Which empty orbitals to use in a restricted T2′ condition

Example 1: nitroxyl, in 6-31G*

Nitroxyl (HNO, SMILES N=O). Its nuclei are fixed at these points, in Å:
N 0.157 0.557 0
O −0.044 −0.627 0
H −0.743 1.12 0
We keep 12 electrons in 28 localized RHF/6-31G* orbitals, and freeze 4 core electrons. Filled in Hartree–Fock: 1 = sp(N), 2 = σ(N–O), 3 = πz(N–O), 4 = σ(N–H), 5 = sp(O), 6 = p(O). Empty: 7 = σ*(N–O), 8 = πz*(N–O), 9 = σ*(N–H). Outer (empty, and beyond the valence shells): 10–18 = s, px, py, pz, dxy, dyz, dz², dxz, dx²−y² on N; 19–27 = s, px, py, pz, dxy, dyz, dz², dxz, dx²−y² on O; 28 = s on H.

H is the Hamiltonian in these orbitals, defined by its integrals rounded to doubles, and E₀ is its lowest singlet energy, in this finite basis and not the continuum. Energies are in millihartree, measured from the Hartree–Fock energy, rounded to −129.78173 hartree. Hartree–Fock means the solution that our iterations reach, which need not be the lowest. Bounds are proved, rounding errors included, and other numbers are only computed. The bounds are rounded outwards, and the windows between them come from the printed numbers. A solve can stop short of its optimum, usually by under 0.1 millihartree, so two solves of the same program can differ slightly.

A lower bound L comes from a semidefinite program that writes H − L as a sum of squares, plus terms that vanish at this electron number and spin. The P, Q and G conditions supply the squares O†O in which O is a sum of terms a_p a_q (P), of terms a†_p a†_q (Q), or of terms a†_p a_q and a constant (G). The T2′ condition supplies (C + u)†(C + u) + (C + v)(C + v)†, whose three-body parts cancel. Here C is a sum of cubic terms a†_p a_q a_r, and u and v are sums of single annihilators. We use the doublet part of T2′, in which C has spin ½ and is a sum of terms E_pq a_r, where E_pq = a†_p↑ a_q↑ + a†_p↓ a_q↓. The dual program minimizes the energy over one- and two-electron density matrices that give the vanishing terms a zero mean and no allowed square a negative one. No real state need have these relaxed density matrices. A square's mean is a quadratic form in its coefficients, so each condition says that this form's matrix has no negative eigenvalue. To write it, we normal-order the terms with respect to Hartree–Fock, and count distinct products of spin-orbital operators as orthonormal.

An upper bound comes from a trial state, for which we try two or more choices of orbitals and starting point, suggested by a rough solve with T2′, and keep the most promising. Apart from the bound, we compute the state's second-order perturbation correction, from a random sample of its terms if there are too many to sum.

A selected-CI trial state of about 2 million determinants in localized orbitals gives E₀ ≤ −357.8, and second-order perturbation theory would lower its energy by 1.6. P, Q and G give E₀ ≥ −462.9, so the window between the bounds is 105.1 wide.

The whole T2′ matrix has rows for 28³ = 21952 index triples pqr. To keep it small, we allow only the triples with all three indices among the 6 occupied orbitals and k of the 22 empty ones, with any u and v. Rotating the empty orbitals among themselves changes neither E₀ nor the bound from P, Q and G, but it does change this restricted bound. So we compare several ways to choose and order them. For each we list the first few by their main components, with their Fock energies and their occupations in the trial state, which has 0.281 electrons in all the empty orbitals. Then for each k we give the share of those electrons that the k orbitals hold, from their unrounded occupations, and the lowest and fifth-lowest eigenvalues of the restricted matrix at the relaxed density matrices of P, Q and G. These are in thousandths. A negative eigenvalue is a violation, and any above −0.05 is shown as 0.

Canonical orbitals diagonalize the spin-averaged Fock matrix, lowest first.
number | main components | Fock energy | occupation
1 | 0.98 πz*(N–O) | 96 | 0.103
2 | 0.83 σ*(N–H) − 0.52 outer s(H) | 224 | 0.023
3 | 0.73 σ*(N–O) − 0.59 outer py(N) | 478 | 0.018
4 | 0.64 outer py(N) + 0.56 σ*(N–O) + 0.42 outer px(N) | 892 | 0.019
5 | 0.96 outer pz(N) | 895 | 0.009
6 | 0.66 outer px(N) + 0.51 outer s(N) | 928 | 0.014
7 | 0.69 outer s(H) + 0.40 σ*(N–H) − 0.39 outer px(N) | 999 | 0.013
Restricted to the first k of these:
k | triples | share of the electrons | lowest eigenvalue | fifth | E₀ ≥ | gain
3 | 729 | 51% | −9.2 | −5.7 | −460.4 | 2.5
7 | 2197 | 71% | −15.8 | −11.9 | −451.1 | 11.8
10 | 4096 | 82% | −21.3 | −14.6 | −441.3 | 21.6
15 | 9261 | 93% | −27.8 | −19.0 | −411.5 | 51.4
19 | 15625 | 98% | −31.2 | −20.8 | −383.2 | 79.7

Localized orbitals are those listed above, valence before outer, and then by falling occupation in the trial state.
number | main components | Fock energy | occupation
1 | πz*(N–O) | 139 | 0.110
2 | σ*(N–H) | 486 | 0.035
3 | σ*(N–O) | 735 | 0.035
4 | outer px(O) | 1216 | 0.014
5 | outer px(N) | 1033 | 0.008
6 | outer s(O) | 1859 | 0.007
7 | outer pz(O) | 1217 | 0.007
Restricted to the first k of these:
k | triples | share of the electrons | lowest eigenvalue | fifth | E₀ ≥ | gain
3 | 729 | 64% | −12.8 | −10.4 | −455.7 | 7.2
7 | 2197 | 77% | −18.2 | −13.1 | −447.7 | 15.2
10 | 4096 | 83% | −22.1 | −14.6 | −438.2 | 24.7
15 | 9261 | 91% | −26.4 | −17.1 | −414.8 | 48.1
19 | 15625 | 97% | −29.3 | −20.3 | −383.4 | 79.5

Exchange orbitals diagonalize the exchange operator of the occupied orbitals that aren't frozen, largest first.
number | main components | Fock energy | occupation
1 | 0.95 πz*(N–O) + 0.28 outer pz(O) | 334 | 0.106
2 | 0.96 σ*(N–O) | 877 | 0.036
3 | 0.70 σ*(N–H) + 0.47 outer dxy(N) − 0.35 outer dxy(O) | 1116 | 0.026
4 | 0.62 outer dxy(O) − 0.50 outer dx²−y²(N) + 0.45 σ*(N–H) | 1672 | 0.012
5 | 0.82 outer dx²−y²(O) + 0.33 outer dx²−y²(N) + 0.30 σ*(N–H) | 2031 | 0.009
6 | 0.79 outer dyz(O) − 0.53 outer dyz(N) − 0.27 outer dxz(N) | 1801 | 0.006
7 | 0.93 outer dxz(O) + 0.29 outer dxz(N) | 1900 | 0.005
Restricted to the first k of these:
k | triples | share of the electrons | lowest eigenvalue | fifth | E₀ ≥ | gain
3 | 729 | 60% | −10.2 | −7.0 | −457.8 | 5.1
7 | 2197 | 71% | −14.3 | −11.4 | −445.4 | 17.5
10 | 4096 | 80% | −17.4 | −14.2 | −428.8 | 34.1
15 | 9261 | 90% | −23.6 | −17.7 | −400.0 | 62.9
19 | 15625 | 97% | −27.8 | −19.8 | −374.4 | 88.5

Relaxed natural orbitals diagonalize the relaxed density matrix of P, Q and G, most occupied first.
number | main components | Fock energy | occupation
1 | πz*(N–O) | 132 | 0.110
2 | 0.98 σ*(N–H) | 503 | 0.037
3 | 0.98 σ*(N–O) | 757 | 0.036
4 | 0.78 outer px(O) + 0.51 outer px(N) | 1112 | 0.016
5 | 0.62 outer s(O) + 0.49 outer s(N) − 0.35 outer py(O) | 1096 | 0.011
6 | 0.78 outer pz(O) + 0.61 outer pz(N) | 1079 | 0.009
7 | 0.48 outer py(N) − 0.44 outer s(O) + 0.43 outer px(N) | 1116 | 0.010
Restricted to the first k of these:
k | triples | share of the electrons | lowest eigenvalue | fifth | E₀ ≥ | gain
3 | 729 | 65% | −13.4 | −11.0 | −455.5 | 7.4
7 | 2197 | 82% | −20.6 | −14.5 | −444.3 | 18.6
10 | 4096 | 89% | −23.6 | −16.9 | −429.7 | 33.2
15 | 9261 | 96% | −30.0 | −20.0 | −397.1 | 65.8
19 | 15625 | 99% | −31.6 | −21.0 | −373.7 | 89.2

All triples give E₀ ≥ −362.6, a window of 4.8, which is a gain of 100.3. As shares of that gain:
k | share of the triples | best orbitals | worst
3 | 3.3% | relaxed natural, 7.4% | canonical, 2.5%
7 | 10% | relaxed natural, 19% | canonical, 12%
10 | 19% | exchange, 34% | canonical, 22%
15 | 42% | relaxed natural, 66% | localized, 48%
19 | 71% | relaxed natural, 89% | localized, 79%

Example 2: formaldonitrone with its C–H5 bond stretched to 1.40 Å, in 6-31G

The definitions and methods carry over from above, with every symbol now referring to this example.

Formaldonitrone (CH₃NO, SMILES C=[NH+][O-]), with its C–H5 bond stretched from 1.07 to 1.40 Å. Its nuclei are fixed at these points, in Å:
C 0.194 −1.1 0
N −0.335 0.073 0
O 0.24 1.177 0
H4 1.265 −1.194 0
H5 −0.625 −2.236 0
H6 −1.374 0.108 0
We keep 18 electrons in 30 localized RHF/6-31G orbitals, and freeze 6 core electrons. Filled in Hartree–Fock: 1 = σ(C–N), 2 = πz(C–N), 3 = σ(C–H4), 4 = σ(C–H5), 5 = σ(N–O), 6 = σ(N–H6), 7 = s(O), 8 = p(O), 9 = pz(O). Empty: 10 = σ*(C–N), 11 = πz*(C–N–O), 12 = σ*(C–H4), 13 = σ*(C–H5), 14 = σ*(N–O), 15 = σ*(N–H6). Outer (empty, and beyond the valence shells): 16–19 = s, px, py, pz on C; 20–23 = s, px, py, pz on N; 24–27 = s, px, py, pz on O; 28 = s on H4; 29 = s on H5; 30 = s on H6.

Energies are in millihartree, measured from the Hartree–Fock energy, rounded to −168.68134 hartree.

A selected-CI trial state of about 1 million determinants in localized orbitals gives E₀ ≤ −374.1, and second-order perturbation theory would lower its energy by 5.7. P, Q and G give E₀ ≥ −492.5, so the window between the bounds is 118.4 wide.

The whole T2′ matrix has rows for 30³ = 27000 index triples pqr. To keep it small, we allow only the triples with at least two indices among the 9 occupied orbitals and k of the 21 empty ones, with any u and v. Rotating the empty orbitals among themselves changes neither E₀ nor the bound from P, Q and G, but it does change this restricted bound. So we compare several ways to choose and order them. For each we list the first few by their main components, with their Fock energies and their occupations in the trial state, which has 0.390 electrons in all the empty orbitals.

Canonical orbitals diagonalize the spin-averaged Fock matrix, lowest first.
number | main components | Fock energy | occupation
1 | 0.97 πz*(C–N–O) | 119 | 0.141
2 | 0.80 σ*(C–H5) + 0.42 σ*(N–H6) − 0.31 outer s(H5) | 155 | 0.040
3 | 0.69 σ*(N–H6) − 0.45 outer s(H6) − 0.37 σ*(C–H5) | 215 | 0.020
4 | 0.73 σ*(C–H4) − 0.53 outer s(H4) | 287 | 0.016
5 | 0.65 outer py(C) + 0.61 σ*(C–N) − 0.26 outer px(C) | 410 | 0.011
6 | 0.76 σ*(N–O) + 0.39 outer py(N) + 0.27 outer s(H4) | 508 | 0.022
Restricted to the first k of these:
k | triples | share of the electrons | lowest eigenvalue | fifth | E₀ ≥ | gain
3 | 9504 | 52% | −41.8 | −28.9 | −418.4 | 74.1
5 | 12152 | 58% | −42.9 | −30.4 | −410.7 | 81.8
7 | 14848 | 67% | −43.8 | −31.6 | −402.4 | 90.1
9 | 17496 | 72% | −44.2 | −32.5 | −397.8 | 94.7
11 | 20000 | 78% | −44.5 | −34.0 | −393.9 | 98.6

Localized orbitals are those listed above, valence before outer, and then by falling occupation in the trial state.
number | main components | Fock energy | occupation
1 | πz*(C–N–O) | 169 | 0.150
2 | σ*(C–H5) | 326 | 0.050
3 | σ*(N–O) | 684 | 0.037
4 | σ*(N–H6) | 483 | 0.028
5 | σ*(C–N) | 756 | 0.024
6 | σ*(C–H4) | 618 | 0.021
Restricted to the first k of these:
k | triples | share of the electrons | lowest eigenvalue | fifth | E₀ ≥ | gain
3 | 9504 | 61% | −42.1 | −29.8 | −414.0 | 78.5
5 | 12152 | 74% | −43.3 | −32.2 | −402.4 | 90.1
7 | 14848 | 83% | −44.4 | −33.8 | −396.8 | 95.7
9 | 17496 | 88% | −45.1 | −34.2 | −393.0 | 99.5
11 | 20000 | 92% | −45.4 | −34.9 | −390.4 | 102.1

Bare-core orbitals diagonalize the one-electron Hamiltonian in the field of just the nuclei and any frozen core, lowest first.
number | main components | Fock energy | occupation
1 | 0.96 σ*(N–O) | 831 | 0.037
2 | 0.93 πz*(C–N–O) + 0.30 outer pz(N) | 414 | 0.130
3 | 0.94 σ*(C–N) | 895 | 0.025
4 | 0.87 σ*(N–H6) + 0.32 outer px(N) | 772 | 0.025
5 | 0.51 outer px(N) + 0.42 outer s(N) − 0.41 outer py(O) | 1123 | 0.012
6 | 0.73 outer pz(O) + 0.67 outer pz(N) | 1055 | 0.016
Restricted to the first k of these:
k | triples | share of the electrons | lowest eigenvalue | fifth | E₀ ≥ | gain
3 | 9504 | 49% | −39.7 | −27.0 | −414.2 | 78.3
5 | 12152 | 59% | −41.1 | −29.5 | −405.0 | 87.5
7 | 14848 | 65% | −42.1 | −30.7 | −400.2 | 92.3
9 | 17496 | 75% | −43.6 | −32.8 | −394.1 | 98.4
11 | 20000 | 81% | −44.1 | −33.5 | −390.9 | 101.6

MP2 natural orbitals diagonalize the density matrix of MP2's double excitations, most occupied first.
number | main components | Fock energy | occupation
1 | 0.98 πz*(C–N–O) | 225 | 0.150
2 | 0.81 σ*(N–O) − 0.37 σ*(C–H5) − 0.34 σ*(C–N) | 637 | 0.043
3 | 0.50 σ*(N–O) + 0.49 σ*(C–H5) + 0.41 σ*(C–N) | 681 | 0.039
4 | 0.76 σ*(C–H5) − 0.45 σ*(N–H6) − 0.31 σ*(C–N) | 587 | 0.036
5 | 0.76 σ*(C–N) − 0.52 σ*(N–H6) | 743 | 0.023
6 | 0.60 outer px(O) + 0.53 σ*(N–H6) + 0.38 outer px(N) | 949 | 0.017
Restricted to the first k of these:
k | triples | share of the electrons | lowest eigenvalue | fifth | E₀ ≥ | gain
3 | 9504 | 59% | −41.7 | −27.6 | −413.8 | 78.7
5 | 12152 | 74% | −43.1 | −32.2 | −402.9 | 89.6
7 | 14848 | 84% | −44.4 | −34.1 | −396.5 | 96.0
9 | 17496 | 90% | −45.1 | −34.7 | −392.0 | 100.5
11 | 20000 | 94% | −45.5 | −35.6 | −389.0 | 103.5

Relaxed natural orbitals diagonalize the relaxed density matrix of P, Q and G, most occupied first.
number | main components | Fock energy | occupation
1 | πz*(C–N–O) | 169 | 0.152
2 | 0.90 σ*(C–H5) + 0.28 σ*(N–H6) | 272 | 0.053
3 | 0.90 σ*(N–O) + 0.31 σ*(N–H6) | 612 | 0.037
4 | 0.87 σ*(N–H6) − 0.27 σ*(C–H5) − 0.26 σ*(N–O) | 522 | 0.028
5 | 0.77 σ*(C–N) + 0.50 σ*(C–H4) − 0.30 σ*(C–H5) | 697 | 0.025
6 | 0.77 σ*(C–H4) − 0.56 σ*(C–N) | 674 | 0.020
Restricted to the first k of these:
k | triples | share of the electrons | lowest eigenvalue | fifth | E₀ ≥ | gain
3 | 9504 | 62% | −42.2 | −30.1 | −414.0 | 78.5
5 | 12152 | 75% | −43.7 | −32.3 | −402.5 | 90.0
7 | 14848 | 84% | −44.5 | −34.3 | −396.3 | 96.2
9 | 17496 | 90% | −45.3 | −35.0 | −391.6 | 100.9
11 | 20000 | 94% | −45.6 | −35.6 | −388.8 | 103.7

All triples give E₀ ≥ −384.6, a window of 10.5, which is a gain of 107.9. As shares of that gain:
k | share of the triples | best orbitals | worst
3 | 35% | MP2 natural, 73% | canonical, 69%
5 | 45% | localized, 84% | canonical, 76%
7 | 55% | relaxed natural, 89% | canonical, 84%
9 | 65% | relaxed natural, 94% | canonical, 88%
11 | 74% | relaxed natural, 96% | canonical, 91%

Example 3: the molecule CH₄N₂O (SMILES N=NCO) with its H5–N1–N2–C dihedral at 85°, in 3-21G

The definitions and methods carry over from above, with every symbol now referring to this example.

The molecule CH₄N₂O (SMILES N=NCO, with its heavy atoms numbered from the left), turned about its N1–N2 bond so that the dihedral H5–N1–N2–C is 85° (from 2°). Its nuclei are fixed at these points, in Å:
N1 0.522 0.118 1.682
N2 0.282 0.454 0.547
C −0.547 −0.321 −0.336
O −0.201 −0.12 −1.667
H5 1.321 −0.544 1.814
H6 −1.583 0.02 −0.142
H7 −0.497 −1.404 −0.137
H8 0.025 0.811 −1.781
We keep 24 electrons in 40 localized RHF/3-21G orbitals, and freeze 8 core electrons. Filled in Hartree–Fock: 1 = sp(N1), 2 = σ(N1–N2), 3 = π(N1–N2), 4 = σ(N1–H5), 5 = sp(N2), 6 = σ(N2–C), 7 = σ(C–O), 8 = σ(C–H6), 9 = σ(C–H7), 10 = sp(O), 11 = p(O), 12 = σ(O–H8). Empty: 13 = σ*(N1–N2), 14 = π*(N1–N2), 15 = σ*(N1–H5), 16 = σ*(N2–C), 17 = σ*(C–O), 18 = σ*(C–H6), 19 = σ*(C–H7), 20 = σ*(O–H8). Outer (empty, and beyond the valence shells): 21–24 = s, px, py, pz on N1; 25–28 = s, px, py, pz on N2; 29–32 = s, px, py, pz on C; 33–36 = s, px, py, pz on O; 37 = s on H5; 38 = s on H6; 39 = s on H7; 40 = s on H8.

Energies are in millihartree, measured from the Hartree–Fock energy, rounded to −222.50055 hartree.

A selected-CI trial state of about 1 million determinants in localized orbitals gives E₀ ≤ −451.1, and second-order perturbation theory would lower its energy by 16.8. P, Q and G give E₀ ≥ −639.6, so the window between the bounds is 188.5 wide.

The whole T2′ matrix has rows for 40³ = 64000 index triples pqr. To keep it small, we allow only the triples with all three indices among the 12 occupied orbitals and k of the 28 empty ones, with any u and v. Rotating the empty orbitals among themselves changes neither E₀ nor the bound from P, Q and G, but it does change this restricted bound. So we compare several ways to choose and order them. For each we list the first few by their main components, with their Fock energies and their occupations in the trial state, which has 0.387 electrons in all the empty orbitals.

Canonical orbitals diagonalize the spin-averaged Fock matrix, lowest first.
number | main components | Fock energy | occupation
1 | 0.88 π*(N1–N2) − 0.27 σ*(N1–H5) | 78 | 0.125
2 | 0.68 σ*(N1–H5) + 0.46 σ*(C–H6) − 0.38 outer s(H5) | 271 | 0.019
3 | 0.80 σ*(O–H8) − 0.38 outer s(H8) − 0.31 σ*(C–O) | 285 | 0.018
4 | 0.68 σ*(C–H7) − 0.39 outer s(H7) − 0.37 σ*(N1–H5) | 301 | 0.017
5 | 0.62 σ*(C–H6) − 0.43 σ*(C–H7) − 0.39 outer s(H6) | 344 | 0.020
6 | 0.56 σ*(N2–C) + 0.50 σ*(C–O) − 0.44 outer pz(C) | 418 | 0.018
7 | 0.62 σ*(C–O) − 0.58 σ*(N2–C) + 0.26 outer px(C) | 464 | 0.026
8 | 0.80 σ*(N1–N2) − 0.35 outer pz(N1) − 0.27 outer pz(N2) | 699 | 0.017
9 | 0.81 outer pz(C) + 0.39 σ*(C–O) + 0.28 σ*(N2–C) | 948 | 0.011
Restricted to the first k of these:
k | triples | share of the electrons | lowest eigenvalue | fifth | E₀ ≥ | gain
5 | 4913 | 51% | −30.9 | −15.2 | −628.5 | 11.1
9 | 9261 | 70% | −45.2 | −30.3 | −596.6 | 43.0
13 | 15625 | 78% | −49.8 | −37.4 | −574.7 | 64.9
19 | 29791 | 89% | −59.1 | −43.4 | −539.2 | 100.4
25 | 50653 | 98% | −63.4 | −47.3 | −503.5 | 136.1

Exchange orbitals diagonalize the exchange operator of the occupied orbitals that aren't frozen, largest first.
number | main components | Fock energy | occupation
1 | 0.84 π*(N1–N2) − 0.45 σ*(C–O) | 383 | 0.108
2 | 0.62 σ*(C–O) + 0.46 σ*(N1–N2) − 0.43 σ*(N2–C) | 695 | 0.049
3 | 0.83 σ*(N1–N2) − 0.48 σ*(C–O) | 1001 | 0.024
4 | 0.85 σ*(O–H8) − 0.28 outer py(O) | 1196 | 0.022
5 | 0.78 σ*(N2–C) + 0.29 σ*(C–O) − 0.26 outer px(O) | 892 | 0.028
6 | 0.75 σ*(N1–H5) + 0.32 σ*(C–H7) + 0.30 outer s(O) | 1170 | 0.023
7 | 0.49 σ*(N1–H5) + 0.40 σ*(C–H6) − 0.39 outer s(O) | 1453 | 0.018
8 | 0.48 outer px(O) − 0.45 σ*(C–H6) − 0.44 outer s(O) | 1632 | 0.014
9 | 0.76 σ*(C–H7) − 0.37 outer s(O) | 1317 | 0.016
Restricted to the first k of these:
k | triples | share of the electrons | lowest eigenvalue | fifth | E₀ ≥ | gain
5 | 4913 | 60% | −29.7 | −18.6 | −619.2 | 20.4
9 | 9261 | 78% | −37.0 | −27.5 | −593.6 | 46.0
13 | 15625 | 88% | −41.8 | −33.6 | −568.1 | 71.5
19 | 29791 | 93% | −49.4 | −39.3 | −527.7 | 111.9
25 | 50653 | 98% | −61.3 | −45.3 | −492.8 | 146.8

MP2 natural orbitals diagonalize the density matrix of MP2's double excitations, most occupied first.
number | main components | Fock energy | occupation
1 | 0.97 π*(N1–N2) | 170 | 0.135
2 | 0.57 σ*(C–O) + 0.56 σ*(N1–N2) − 0.53 σ*(N2–C) | 694 | 0.031
3 | 0.60 σ*(N2–C) − 0.39 σ*(N1–H5) + 0.39 σ*(N1–N2) | 721 | 0.028
4 | 0.70 σ*(N1–N2) − 0.61 σ*(C–O) | 876 | 0.024
5 | 0.53 σ*(O–H8) + 0.46 σ*(N1–H5) + 0.46 σ*(N2–C) | 729 | 0.026
6 | 0.65 σ*(N1–H5) − 0.55 σ*(O–H8) + 0.27 outer py(O) | 788 | 0.024
7 | 0.68 σ*(C–H6) + 0.44 σ*(O–H8) − 0.32 σ*(C–H7) | 761 | 0.022
8 | 0.73 σ*(C–H7) + 0.43 σ*(C–H6) − 0.28 outer px(O) | 792 | 0.020
9 | 0.58 outer py(N2) + 0.53 outer py(N1) + 0.42 outer pz(N1) | 1370 | 0.011
Restricted to the first k of these:
k | triples | share of the electrons | lowest eigenvalue | fifth | E₀ ≥ | gain
5 | 4913 | 63% | −38.0 | −22.6 | −615.4 | 24.2
9 | 9261 | 83% | −45.8 | −32.7 | −586.5 | 53.1
13 | 15625 | 92% | −52.0 | −39.2 | −559.4 | 80.2
19 | 29791 | 97% | −58.0 | −43.8 | −521.1 | 118.5
25 | 50653 | 99% | −63.6 | −47.2 | −488.5 | 151.1

Excess orbitals diagonalize the relaxed density matrix of P, Q and G minus the trial state's, largest first.
number | main components | Fock energy | occupation
1 | 0.91 π*(N1–N2) | 85 | 0.130
2 | 0.57 σ*(C–O) − 0.41 σ*(O–H8) − 0.39 σ*(C–H7) | 402 | 0.025
3 | 0.76 σ*(N2–C) − 0.39 σ*(N1–N2) − 0.35 σ*(C–O) | 485 | 0.028
4 | 0.73 σ*(N1–H5) + 0.36 σ*(C–O) | 408 | 0.025
5 | 0.63 σ*(C–H6) − 0.58 σ*(C–H7) − 0.28 σ*(C–O) | 462 | 0.022
6 | 0.58 σ*(C–H6) + 0.40 σ*(C–O) + 0.36 σ*(C–H7) | 519 | 0.024
7 | 0.79 σ*(O–H8) − 0.37 σ*(C–H7) − 0.26 σ*(C–H6) | 475 | 0.020
8 | 0.78 σ*(N1–N2) − 0.34 σ*(N1–H5) + 0.30 σ*(C–H7) | 752 | 0.020
9 | 0.57 outer px(N1) − 0.44 outer pz(C) + 0.38 outer px(N2) | 1220 | 0.008
Restricted to the first k of these:
k | triples | share of the electrons | lowest eigenvalue | fifth | E₀ ≥ | gain
5 | 4913 | 59% | −38.3 | −23.7 | −617.5 | 22.1
9 | 9261 | 78% | −52.0 | −36.5 | −584.3 | 55.3
13 | 15625 | 85% | −56.9 | −41.7 | −562.3 | 77.3
19 | 29791 | 94% | −61.7 | −45.7 | −530.5 | 109.1
25 | 50653 | 98% | −64.5 | −47.7 | −495.7 | 143.9

All triples give E₀ ≥ −478.0, a window of 26.9, which is a gain of 161.6. As shares of that gain:
k | share of the triples | best orbitals | worst
5 | 7.7% | MP2 natural, 15% | canonical, 6.9%
9 | 14% | excess, 34% | canonical, 27%
13 | 24% | MP2 natural, 50% | canonical, 40%
19 | 47% | MP2 natural, 73% | canonical, 62%
25 | 79% | MP2 natural, 94% | canonical, 84%